11 repelling beads joined by 10 springs into a tree

Classical beads a to k move in three dimensions. Each of the springs ab, bc, cd, de, dk, ef, eg, eh, ei, ej has the energy r²/2, and each of the 55 pairs of beads adds 1/r³, r being their distance. Springs can cross. Enclose the lowest energy E₀.

Bounds are rounded outwards (lower ones down, upper ones up), the best c down, and energies in other dimensions up. Unless stated otherwise, gaps come from the printed bounds, and shares of the gap are rounded so that they add up.

For any w > 0, 1/r³ ≥ m(w) − wr²/2 with m = (5/2)(w/3)^(3/5), and equality at w = 3/r⁵. Giving each pair a weight w leaves Σ m(w) plus a quadratic form in the positions, with the matrix Ω = L − L(w), where L is the springs' graph Laplacian and L(w) that of the weights. So Ω ⪰ 0 proves E₀ ≥ Σ m(w).

Equal weights. The degrees are 1, 2, 2, 3, 6, 1, 1, 1, 1, 1, 1, and det(λ − L) = λ(λ − 1)⁴(λ⁶ − 16λ⁵ + 90λ⁴ − 222λ³ + 239λ² − 98λ + 11). Its lowest nonzero root, 0.1769, must cover the eigenvalue 11w of L(w), so w = 0.01608 (rounded down) and E₀ ≥ 5.96.

Paths. There are 10, 20, 13, 7, 5 pairs at graph distances D = 1, 2, 3, 4, 5. Try w = c/D⁵. By Cauchy–Schwarz a pair's r² is at most D times the sum of r² along a shortest path, so it loads each spring there by c/D⁴, shared equally among such paths. The loads, divided by c, are
de: 1 + 7/16 + 11/81 + 6/256 + 5/625 = 1.6047
ef eg eh ei ej: 1 + 5/16 + 2/81 + 1/256 + 1/625 = 1.3427
cd: 1 + 3/16 + 8/81 + 7/256 + 5/625 = 1.3216
dk: 1 + 2/16 + 6/81 + 1/256 = 1.203
bc: 1 + 2/16 + 3/81 + 7/256 + 5/625 = 1.1974
ab: 1 + 1/16 + 1/81 + 2/256 + 5/625 = 1.0907
Loads up to 1 keep Ω ⪰ 0, so c ≈ 0.6232. The unrounded c gives m ≈ 0.9737, 0.1217, 0.0361, 0.0152, 0.0078 and E₀ ≥ 12.78. Testing Ω directly allows c = 0.7497, for 14.28.

Free weights. E is convex in the Gram matrix of the beads, so its minimum in 10 dimensions is easy to find, and its unrounded distances give the best w, here rounded down.
pairs | D | r | w | m | r in 3D
ab | 1 | 1.268 | 0.914 | 1.2253 | 1.27
bc | 1 | 1.299 | 0.811 | 1.1405 | 1.30
cd | 1 | 1.355 | 0.657 | 1.0051 | 1.36
de | 1 | 1.494 | 0.403 | 0.7496 | 1.53
dk | 1 | 1.320 | 0.748 | 1.0864 | 1.32
ef eg eh ei ej | 1 | 1.388 | 0.581 | 0.9336 | 1.40–1.42
ac | 2 | 2.567 | 0.0269 | 0.1477 | 2.57
bd | 2 | 2.652 | 0.0228 | 0.1338 | 2.66
ce | 2 | 2.625 | 0.024 | 0.1380 | 2.68
ck | 2 | 2.106 | 0.0724 | 0.2676 | 2.03
df dg dh di dj | 2 | 2.285 | 0.0481 | 0.2094 | 2.13–2.94
ek | 2 | 2.461 | 0.0332 | 0.1676 | 2.53
fg fh fi fj gh gi gj hi hj ij | 2 | 2.122 | 0.0697 | 0.2616 | 1.92–2.79
ad | 3 | 3.919 | 0.00324 | 0.0415 | 3.93
be | 3 | 3.872 | 0.00344 | 0.0430 | 3.94
bk | 3 | 3.195 | 0.00901 | 0.0766 | 3.09
cf cg ch ci cj | 3 | 3.249 | 0.00828 | 0.0729 | 2.79–4.04
fk gk hk ik jk | 3 | 3.089 | 0.0106 | 0.0845 | 2.59–3.86
ae | 4 | 5.117 | 0.000855 | 0.0187 | 5.19
ak | 4 | 4.365 | 0.00189 | 0.0300 | 4.25
bf bg bh bi bj | 4 | 4.399 | 0.00182 | 0.0294 | 3.83–5.25
af ag ah ai aj | 5 | 5.589 | 0.00055 | 0.0143 | 4.98–6.46
Ω has the diagonal 0.05, 0.231, 0.367, 0.925, 2.631, 0.071, 0.071, 0.071, 0.071, 0.071, 0.083, and exact elimination finds only the positive pivots 0.05, 0.08, 0.109, 0.108, 0.187, 0.0009, 0.0009, 0.0008, 0.0007, 0.0004. So E₀ ≥ 15.60. Weights of 14 digits (0.01 s) give 15.61, and with the best of 150 descents in 3D,
15.61 ≤ E₀ ≤ 15.90.

Relative to the upper bound, the gap is 63% with equal weights, 20% with paths, 10% with the best c and 1.8% with free weights. The relaxed optimum spans 6 dimensions (numerically), with Σx² = 37.4, 4.52, 2.25, 2.25, 2.25, 2.25 along its principal axes. The trial has Σx² = 40.6, 7.66, 3.97. Of the gap, from unrounded values, 0.1% is the quadratic form Ω, and the tangents lose 99.9%, led by the rows of fg (58.0%), df (17.8%) and fk (11.3%). The best energies found in 1D (31.71) and in 2D (17.03) obey the same bound.